Bounds on the charge gap of bicyclo[3.1.0]hexatriene in the Hubbard model

The molecule is C₆H₄, with the SMILES C1=CC2=CC2=C1. Its six carbons, numbered in that order, have one π orbital each, and the seven bonds are 1–2–3–4–5–6, 1–6 and 3–5. The Hamiltonian is H = −Σ tᵢⱼhᵢⱼ + U Σ nᵢ↑nᵢ↓, where hᵢⱼ = Σσ (c†ᵢσ cⱼσ + h.c.) hops along a bond. The hopping tᵢⱼ is 0.9 on 3–5, and 1 on the other bonds, with U = 4.

E(N) is the lowest energy of this finite lattice model with N π electrons and any spin. We bound Δ = E(7) + E(5) − 2E(6), the model's ionization energy less its electron affinity.

Bounds are rounded outwards (lower ones down, upper ones up). Differences and percentages come from the printed numbers.

The Hückel levels are −2.3851, −1.1274, −0.6466, 0.8385, 1.5466 and 1.7740, so six free electrons close a shell below a gap of 1.4851. Atom by atom, the frontier orbitals are (0, 0.59, 0.38, 0, −0.38, −0.59) at −0.6466 and (0.47, −0.20, −0.30, 0.72, −0.30, −0.20) at 0.8385.

energy | N = 5 | N = 6 | N = 7 | second difference
free electrons | −7.6716 | −8.3182 | −7.4797 | 1.4851
least interaction energy | 0 | 0 | 4 | 4
best determinant found (upper bounds) | −4.210 | −2.913 | −0.038 | 1.578
Lanczos vector (upper bounds) | −5.018 | −3.783 | −0.853 | 1.695

The Lanczos vectors have spins 1/2, 0 and 1/2. To prove Δ > 0, lower bounds on E(5) and E(7) must add up to more than 2×(−3.783) = −7.566. For each N we minimize ⟨H⟩ over moments for which ⟨A†B⟩ is a positive semidefinite matrix and ⟨A†(Σnᵢ − N)⟩ = 0, averaging over the symmetry (2↔6, 3↔5), and verify the dual solution in interval arithmetic. For N = 5 and 7 every multiplet has a member with total Sᶻ = ½, so that is fixed too. Rung 0 draws A and B from 1, cᵢσ, nᵢ, nᵢ↑nᵢ↓, cᵢ↑cᵢ↓ and the spins Sᵢ, and each later rung adds a family, all together with adjoints, spin-rotated images and i ↔ j.

rung | added | most moments | seconds | E(5) ≥ | E(6) ≥ | E(7) ≥ | Δ ≥ | Δ ≤
0 | – | 123 | 0.2 | −7.672 | −8.090 | −3.480 | −3.586 | 10.309
1 | nᵢ↓cᵢ↑ on the 6 atoms | 173 | 0.3 | −5.547 | −4.428 | −1.413 | 0.606 | 2.985
2 | Sᶻᵢcⱼ↑ + S⁻ᵢcⱼ↓ on the 7 bonds | 375 | 0.8 | −5.214 | −3.995 | −1.032 | 1.320 | 2.119
3 | Sᶻᵢcₖ↑ + S⁻ᵢcₖ↓ on the 7 pairs i, k two bonds apart | 705 | 3.2 | −5.145 | −3.889 | −0.990 | 1.431 | 1.907
4 | c†c and cc on all 15 pairs (the D, Q and G conditions) | 1007 | 9.0 | −5.093 | −3.874 | −0.946 | 1.527 | 1.877
5 | c†ⱼ↓cᵢ↑cᵢ↓ on the 7 bonds | 1311 | 13 | −5.075 | −3.855 | −0.925 | 1.566 | 1.839
6 | nᵢcⱼ↑ on the 7 bonds | 1711 | 25 | −5.055 | −3.838 | −0.898 | 1.613 | 1.805

Rung 1 is the first to prove Δ > 0. By the last, six electrons are favoured over both 5 and 7 for every chemical potential between −3.783 + 5.055 = 1.272 and −0.898 + 3.783 = 2.885. From rung 4 on, the interaction provably widens the free gap of 1.4851. Rung 6 shows that the determinants' 1.578 is too low. The last brackets on the three energies are 0.037, 0.055 and 0.045 wide, which makes that on Δ 0.192 wide, or 11% of the trial states' |Δ|.

Rung 6 gives these bounds when it is told less about the sector.

rung 6 with | E(5) ≥ | E(6) ≥ | E(7) ≥ | Δ ≥ | Δ ≤
no condition on Sᶻ | −5.093 | −3.838 | −0.930 | 1.543 | 1.805
only ⟨Σnᵢ⟩ = N | −5.095 | −3.838 | −0.932 | 1.539 | 1.805

These are some of the last rung's uncertified moments, with the symmetry-averaged trial states' in brackets.

moment | N = 5 | N = 6 | N = 7
⟨n₁⟩ | 0.936 (0.943) | 1.008 (1.009) | 1.172 (1.170)
⟨n₂⟩ | 0.887 (0.892) | 1.044 (1.047) | 1.168 (1.166)
⟨n₃⟩ | 0.756 (0.749) | 0.991 (0.990) | 1.158 (1.159)
⟨n₄⟩ | 0.779 (0.774) | 0.923 (0.918) | 1.177 (1.181)
Σ⟨nᵢ↑nᵢ↓⟩ | 0.384 (0.400) | 0.684 (0.708) | 1.379 (1.398)

For other values of U rung 6 gives:

U | E(5) | E(6) | E(7) | Δ ≥ | trial Δ | Δ ≤
1 | [−6.778, −6.776] | [−6.875, −6.873] | [−5.597, −5.595] | 1.371 | 1.375 | 1.379
2 | [−6.057, −6.049] | [−5.638, −5.627] | [−3.886, −3.876] | 1.311 | 1.329 | 1.351
8 | [−4.051, −3.970] | [−2.161, −2.083] | [4.091, 4.183] | 4.206 | 4.379 | 4.535
16 | [−3.312, −3.225] | [−1.114, −1.073] | [12.796, 12.887] | 11.630 | 11.808 | 11.890